Ising network of seven spins with a mode that reaches one spin

With Pauli matrices X, Y, Z, and no cut-off on the quanta, whose energy is the unit,
H = h + a†a + gV(a + a†), g = 1,
h = X₁ + X₂ + X₃ + X₄ + X₅ + X₆ + X₇ − 0.5(Z₁Z₂ + Z₂Z₃ + Z₂Z₇ + Z₃Z₄ + Z₃Z₇ + Z₄Z₅ + Z₄Z₆),
V = Z₁.
Enclose the lowest energy E.

Bounds are rounded outwards (lower ones down, upper ones up). Gaps come from the printed numbers.

h has the lowest level −7.4967. With |A|² = A†A, dropping |a + gV|² leaves h − V² ≥ −8.497, where
V² = 1.
The bound ignores the commutators
C = [h, V] = −2iY₁,
D = [V, C] = −4X₁,
C†C = 4.

Eigenstates have ⟨[H, Va]⟩ = ⟨(C − V)a − gV²⟩ = 0. Adding cg times this and its adjoint turns the square into |a + g(1 − c)V − gcC|², and leaves h − g²[(1 + c²)V² − c(1 − c)D + c²C†C]. Its lowest level, a lower bound on E for any c, is at least −8.204 at c = 0.1, −8.127 at 0.15, −8.095 at 0.2, −8.109 at 0.25 and −8.168 at 0.3 (near the best of eleven values tried, 70 ms in all). For c = 0.2 the operator is
h − 1.04V² + 0.16D − 0.04C†C = −1.2 + 0.36X₁ + X₂ + X₃ + X₄ + X₅ + X₆ + X₇ − 0.5(Z₁Z₂ + Z₂Z₃ + Z₂Z₇ + Z₃Z₄ + Z₃Z₇ + Z₄Z₅ + Z₄Z₆).

The adiabatic bound works with the coordinate q = (a + a†)/2 instead. The zero-point energy of an oscillator of frequency κ gives a†a ≥ (1 − κ²)q² − (1 − κ)/2, and what is left can be minimized at each q. The lowest level of h + 2qV is concave in q, so it lies above its chords, and its slope is at most 2 in size. At q = 0, ±0.2, …, ±1.2 it is at least −7.497, −7.586, −7.81, −8.108, −8.444, −8.801, −9.17. With κ = 0.25 the worst piece is −7.016 − 1.785q + 0.9375q² − 0.375, at q ≈ 0.952, so E ≥ −8.241. A finer and wider grid gives −8.240 at κ = 0.25, and a coherent state at q = 0.9 gives E ≤ −7.810.

Ritz gives −7.816 with 1 quantum, −7.915 with 2, −7.9650 with 4 and −7.9684305 with 8. From below, E ≥ x if every 128×128 pivot Fₙ = h + n − x − (n + 1)g²VFₙ₊₁⁻¹V is positive, where a completed square shows Fₙ ≥ n/2 for large n. With that and Ritz at 19 quanta, E is in [−7.9684321, −7.9684320] (0.6 s). Relative to the shift from h's level (≈ 0.472) the gaps are 112% (square), 27% (commutator) and 58% (adiabatic).

uncertified means | h | D
lowest level at c = 0 | −7.50 | 3.85
at c = 0.2 | −7.47 | 3.62
Ritz state, with ⟨a†a⟩ ≈ 0.45 | −7.19 | 2.51

As g varies, with the lower bounds on the left:
g | square | commutator (c) | adiabatic (κ) | E | coherent state
0.25 | −7.560 | −7.534 (0.2) | −7.535 (0.93) | [−7.520, −7.519] | −7.496
0.5 | −7.747 | −7.644 (0.2) | −7.655 (0.7) | [−7.592, −7.591] | −7.496
0.75 | −8.060 | −7.829 (0.2) | −7.876 (0.45) | [−7.730, −7.729] | −7.526
1 | −8.497 | −8.095 (0.2) | −8.240 (0.25) | [−7.969, −7.968] | −7.810
1.5 | −9.747 | −9.107 (0.1) | −9.413 (0.1) | [−8.967, −8.966] | −8.940
2 | −11.497 | −10.838 (0.05) | −11.131 (0.05) | [−10.651, −10.650] | −10.645